A moment bootstrap for the extended Hubbard model on the triangular bilayer at n = 3/2

Spin-½ electrons move on an infinite two-dimensional lattice with sites A and B in each cell. Each cell's bonds, with the far end's cell offset in brackets, are of two types:
  α: A–A(1,0), B–B(1,0), A–A(0,1), B–B(0,1), A–A(1,1), B–B(1,1), with t = 1
  β (between the layers): A–B, with t = 1.5
Each site has seven bonds.

  H = Σ_bonds [−t T_ij + V n_i n_j] + Σ_sites U d_i,

with T_ij = Σ_σ (c†_iσ c_jσ + h.c.), n_i = n_i↑ + n_i↓ and d_i = n_i↑ n_i↓. Here V = 1.5 and U = 8. There are n = 3/2 electrons per site, or 3 per cell, and e is the ground-state energy per site. Which families of operators raise the lower bound on e most?

Bounds on e are rounded outwards (lower ones down, upper ones up), and a tiny safety margin can shift even round values. Gaps and percentages come from the rounded bounds.

For any operators O_a, the matrix ⟨O_a† O_b⟩ is positive semidefinite. The expectation values (moments) of a ground state averaged over the symmetries of H obey this. So the least energy of all symmetric moments that do, and that have the given density, is a lower bound, which a sum of squares certifies. Sites are named by position, so B10 is site B of cell (1,0). The equation of motion
  [c↑(A11), H] = −[c↑(A00) + c↑(A01) + c↑(A10) + c↑(A12) + c↑(A21) + c↑(A22)] + 8 n↓(A11) c↑(A11) − 1.5 c↑(B11) + 1.5 [n(A00) + n(A01) + n(A10) + n(B11) + n(A12) + n(A21) + n(A22)] c↑(A11)
suggests which O to try.

Positive density matrices on single bonds, kept throughout, give e ≥ 10.7499. At that optimum the amplitudes g = ⟨c†_i↑ c_j↑⟩ around a site have Σg² = 7 × 0.250² ≈ 0.438, above Pauli's limit ⟨n↑⟩(1 − ⟨n↑⟩) = 0.750 × 0.250 ≈ 0.188. Operators are taken from windows: those of radius 0 to 2, counted in bonds, around the site A00 hold 1, 8 and 26 sites. Taking as O every c_i and c†_i in the largest window gives 12.6471. That optimum has Σg² = 6 × 0.092² + 0.250² ≈ 0.113. The site is empty, spin up, spin down or doubly occupied with probabilities 0, 0.250, 0.250 and 0.500, for which Cauchy–Schwarz allows 0.250(√0 + √0.500)² ≈ 0.125. Adding b_iσ = (2n_i,−σ − 1)c_iσ gives 12.8856. With windows of radius 0, 1 and 2 this bound is 10.7499, 12.4912 and 12.8856.

Upper bounds come from trial states. Uncorrelated sites, filled at random so as to minimize just the on-site terms, have energy 15.8125. A Hartree–Fock state in a tripled cell (local spins up to 0.15, hardly any net spin) gives e ≤ 14.4013. Separate strips holding 5/7 of the bonds, in matrix-product states of bond dimension 120, give e ≤ 14.3736. A gap is the distance from a lower bound to 14.3736, relative to the energy 15.8125 − 14.3736 = 1.4389 gained over the uncorrelated sites.

Each round now tries every remaining family and keeps the best. One-site operators fill the window of radius 2, and the others that of radius 1, which has 13 bonds. Here a pair i, j is a bond; a triple i, j, k is any three connected sites; l is two bonds from i; ñ_i = n_i − 1; S is the spin. Adjoints and all spin components are included. The 4-site ρ is the density matrix of the sites A00 B00 A01 B01. A ground state also has ⟨[H, O]⟩ = 0, which is tried for number-conserving O of low degree whose equation needs no new moments. Trials above a size limit were skipped. Each entry is the rise of the rounded lower bound, in percent of the distance 1.4880 from 12.8856 to the upper bound, and 0 stands for anything under 0.05.
family | new moments at first | round 1 | round 2 | round 3
{n_i, n_i², S_i, c†_i c_j} | 126 | 52.4 | 6.9 | 2.7
{c_i c_i, c_i c_j} | 46 | 1.3 | 0 | 0.4
ñ_i c_j | 90 | 58.2 | kept | kept
S_i c_j | 102 | 11.4 | 6.4 | 2.7
c†_i c_j c_j | 90 | 0 | 0.4 | 1.2
S_i b_j | 102 | 8.3 | 2.3 | 1.0
ñ_i b_j | 90 | 54.0 | 1.0 | 1.1
c†_i c_j c_k | 969 | 2.0 | 7.3 | kept
S_i c_l | 159 | 0.2 | 0.1 | not tried
4-site ρ | 275 | 15.8 | 2.0 | 0.9
⟨[H, O]⟩ = 0 | 0 | no equations | no equations | 0
Once ñ_i c_j is in, the gain from c†_i c_j c_k grows from 2.0% to 7.3%. Once c†_i c_j c_k is in, the gain from c†_i c_j c_j grows from 0.4% to 1.2%. Most of what ñ_i b_j offered in round 1 is also supplied by ñ_i c_j. Most of what {n_i, n_i², S_i, c†_i c_j} offered in round 1 is also supplied by ñ_i c_j.

In the ladder each row adds to those above it. The last columns are some uncertified means at one optimum. Sums and limits use their unrounded values.
added | moments | largest matrix | seconds for this solve alone | lower bound | gap | d_i | T_ij on α | n_i n_j on α | T_ij on β | n_i n_j on β | Σg² | its Cauchy–Schwarz limit
bonds only | 18 | 4 | <0.1 | 10.7499 | 252% | 0.500 | 1.000 | 2.000 | 1.000 | 2.000 | 0.438 | 0.125
c_i | 30 | 26 | <0.1 | 12.6471 | 120% | 0.500 | 0.368 | 2.000 | 1.000 | 2.000 | 0.113 | 0.125
b_i | 54 | 52 | <0.1 | 12.8856 | 103% | 0.500 | 0.327 | 2.000 | 0.854 | 2.002 | 0.086 | 0.132
ñ_i c_j | 144 | 78 | 0.3 | 13.7516 | 43% | 0.517 | 0.331 | 2.152 | 0.825 | 2.063 | 0.084 | 0.168
c†_i c_j c_k | 1171 | 240 | 29 | 13.8597 | 36% | 0.517 | 0.342 | 2.176 | 0.821 | 2.100 | 0.086 | 0.168
S_i c_j | 1304 | 266 | 34 | 13.8995 | 33% | 0.519 | 0.338 | 2.177 | 0.811 | 2.099 | 0.084 | 0.170

From the bound 13.8995 after round 3, leaving out ñ_i c_j costs 0.5346; c_i costs 0.3119; b_i costs 0.1614; c†_i c_j c_k costs 0.0530; S_i c_j costs 0.0398.

The gap 0.4741 of the best bound splits among the terms of H by the difference of their uncertified means:
term | coefficient per site | mean in the bound | in the best trial state | part of the gap
d_i | 8 | 0.519 | 0.518 | −0.008
T_ij on α bonds | −3 | 0.338 | 0.231 | 0.321
n_i n_j on α bonds | 4.5 | 2.177 | 2.222 | 0.203
T_ij on β bonds | −0.75 | 0.811 | 0.898 | −0.065
n_i n_j on β bonds | 0.75 | 2.099 | 2.129 | 0.023

Result: 13.8995 ≤ e ≤ 14.3736, a gap of 33%. The best mean-field energy found, 14.4013, is too high by 0.0277 to 0.5018.